Electrons at fillings 1/9, 2/7 and 1/2 of a Landau level that is 90% n = 1 and 10% n = 0, with Rytova–Keldysh screening

Spin-polarized electrons on the infinite plane are confined to a Landau level that is 90% n = 1 and 10% n = 0, with ν particles per flux quantum. Lengths are in magnetic lengths ℓ, and energies in e²/ℓ. The sheet is polarizable, with screening length 3. The pair potential is v(r) = ∫₀^∞ exp(−z) dz/√(r² + 9z²), with transform v̂(k) = 2π/(k(1 + 3k)). The level's form factor is F = 1 − (9/20)x, with x = k². We bound ε, the least interaction energy per particle less the uniform mean field, in this projected model.

Bounds are rounded outwards: lower ones and their terms down, and upper ones (the trial states' energies) up. Gaps and percentages come from the printed numbers.

The guiding centres Rⱼ have a structure factor s = ⟨|Σⱼ exp(ik·Rⱼ)|²⟩/N ≥ 0, averaged over angles and without the mean density's peak. Write x = k² and [f] = ∫s f exp(−x/2) dx. A particle has on average aₘ = 2ν − 2(−1)ᵐ + [Lₘ] ≥ 0 partners of relative angular momentum m, with Laguerre's Lₘ(x). The statistics make aₘ = 0 for even m. With U = (1 − (9/20)x)² v̂/(4π), ε = ε₀ + [U]/2, where ε₀ = −½∫U exp(−x/2) dx = −0.18938, rounded down. Since s ≥ 0, any W ≤ U has [W] ≤ [U]. A certificate is a W whose moment the constraints bound from below. Interval arithmetic proves each inequality for all x > 0.

Those are the pair constraints. For three-fermion operators O, ⟨O†O + OO†⟩ ≥ 0 gives matrix conditions on the same unknowns. T2 is for a pair with odd m and a hole with angular momentum j about it, up to some m + j. Its diagonal is aₘ/4 + [ψ] ≥ 1, where ψ = 2(i!/(i + l)!) xˡ Lᵢ⁽ˡ⁾(x)² exp(−x/2), i = min(m, j) and l = |m − j|. T1 is for three particles, up to some total angular momentum, and starts with 3a₁ + a₃ ≥ 16 − 16/(3ν).

ν = 1/9.
W = 0.0878L₀ + 0.0549L₁ + 0.0438L₂ + 0.0241L₃ + 0.0129L₄ + 0.0069L₅ + 0.003L₆ + 0.0012L₇ = 0.2346 − 0.3273x + 0.3327x²/2 − 0.2467x³/6 + 0.1344x⁴/24 − 0.0501x⁵/120 + 0.0114x⁶/720 − 0.0012x⁷/5040 ≤ U

x | 0.5 | 1 | 2 | 3.9 | 7 | 9.5 | 15
U | 0.1361 | 0.0378 | 0.0007 | 0.0208 | 0.0977 | 0.1698 | 0.3382
W | 0.1077 | 0.0377 | −0.0063 | 0.0206 | 0.0870 | 0.1692 | 0.1168

So [W] = 0.1208 − 0.4692ν + 0.0549a₁ + 0.0241a₃ + 0.0069a₅ + 0.0012a₇, and ε ≥ −0.18938 + 0.03433 = −0.15505.

ν = 2/7.
W = 0.02537L₀ + 0.01019L₁ + 0.01369L₂ + 0.00424L₃ + 0.00102L₄ + 0.00015L₅ = 0.05466 − 0.05512x + 0.03403x²/2 − 0.00982x³/6 + 0.00177x⁴/24 − 0.00015x⁵/120 ≤ U

x | 0.5 | 1 | 2.2 | 4 | 7.8 | 10 | 15 | 20.1
U | 0.1361 | 0.0378 | 6×10⁻⁶ | 0.0229 | 0.1203 | 0.1847 | 0.3382 | 0.4995
W | 0.0312 | 0.0150 | −0.00002 | 0.0193 | 0.1201 | 0.1808 | 0.3169 | 0.4670

So [W] = 0.051 − 0.10932ν + 0.01019a₁ + 0.00424a₃ + 0.00015a₅, and ε ≥ −0.18938 + 0.00988 = −0.17950.

ν = 1/2. Use T2 for m = 1 and j = 2, with ψ = x(2 − x)² exp(−x/2). The optimum with pair constraints alone violates it, with a₁/4 + [ψ] = 0.720.
W = 0.0171L₀ + 0.00665L₁ + 0.0093L₂ + 0.0019L₃ + 0.0038ψ = 0.03495 − 0.03095x + 0.015x²/2 − 0.0019x³/6 + 0.0038ψ ≤ U

x | 0.5 | 1 | 2.1 | 4 | 7.5 | 10 | 15
U | 0.1361 | 0.0378 | 0.0002 | 0.0229 | 0.1117 | 0.1847 | 0.3382
W | 0.0246 | 0.0135 | 0.0001 | 0.0191 | 0.1114 | 0.1752 | 0.1948

So [W] ≥ 0.01468 + 0.0038(a₁/4 + [ψ] − 1) + 0.0019(3a₁ + a₃ − 16/3), and ε ≥ −0.18938 + 0.00734 = −0.18204.

Upper bounds come from Hartree–Fock states. Uniform occupation gives νε₀, and each density wave adds its direct energy less its exchange.

State | ν = 1/9 | ν = 2/7 | ν = 1/2
uniform occupation | −0.0210 | −0.0541 | −0.0946
stripes | −0.1249 (period 7) | −0.1537 (period 5.2) | −0.1671 (period 5)
triangular Wigner crystal | −0.1470 | −0.1661 | −0.1690
triangular crystal of 2-particle bubbles | −0.1011 | −0.1575 | −0.1705
triangular crystal of 3-particle bubbles | – | −0.1394 | −0.1681

Optimized lower bounds follow, first from the pair constraints up to a given m, and last with one group of them left out.

Constraints | ν = 1/9 | ν = 2/7 | ν = 1/2 | Time
s ≥ 0 alone | −0.1894 | −0.1894 | −0.1894 | –
m ≤ 1 | −0.1894 | −0.1894 | −0.1894 | 0.06 s
m ≤ 3 | −0.1682 | −0.1800 | −0.1840 | 0.1 s
m ≤ 5 | −0.1591 | −0.1795 | −0.1836 | 0.07 s
m ≤ 7 | −0.1548 | −0.1793 | −0.1836 | 0.08 s
m ≤ 11 | −0.1518 | −0.1792 | −0.1834 | 0.1 s
m ≤ 15 | −0.1513 | −0.1791 | −0.1833 | 0.1 s
m ≤ 19 | −0.1513 | −0.1790 | −0.1833 | 0.1 s
pairs and T1 to 15 | −0.1513 | −0.1790 | −0.1810 | 0.2 s
pairs and T2 to 4 | −0.1513 | −0.1790 | −0.1824 | 0.2 s
pairs and T2 to 10 | −0.1513 | −0.1770 | −0.1809 | 0.4 s
pairs and T1 to 15 and T2 to 16 | −0.1513 | −0.1757 | −0.1798 | 1.4 s
m ≤ 19 without the statistics' zeros | −0.1513 | −0.1793 | −0.1839 | –
m ≤ 19 without aₘ ≥ 0 | −0.1785 | −0.1806 | −0.1833 | –

With gaps relative to the best trial state's gain over uniform occupation:
At ν = 1/9, −0.1513 ≤ ε ≤ −0.1470 (3.4%); T1 and T2 add nothing visible to the pair constraints.
At ν = 2/7, −0.1757 ≤ ε ≤ −0.1661 (8.6%); T1 and T2 close 26% of the gap that pairs leave.
At ν = 1/2, −0.1798 ≤ ε ≤ −0.1705 (12%); T1 and T2 close 27% of the gap that pairs leave.

The first amplitudes at the relaxations' optima are uncertified, and 0 means under 0.0005.

m | 1 | 3 | 5 | 7
pseudopotential Vₘ | 0.280 | 0.223 | 0.185 | 0.162
ν = 1/9: aₘ with pair constraints | 0 | 0 | 0 | 0
with T1 and T2 | 0 | 0 | 0 | 0
in the best trial state | 0 | 0.0007 | 0.01 | 0.06
ν = 2/7: aₘ with pair constraints | 0 | 0 | 2.73 | 3.58
with T1 and T2 | 0 | 0.62 | 2.34 | 1.08
in the best trial state | 0.13 | 0.89 | 1.81 | 1.74
ν = 1/2: aₘ with pair constraints | 1.31 | 0.39 | 5.10 | 1.83
with T1 and T2 | 1.20 | 1.72 | 2.58 | 1.67
in the best trial state | 1.45 | 1.64 | 2.28 | 2.47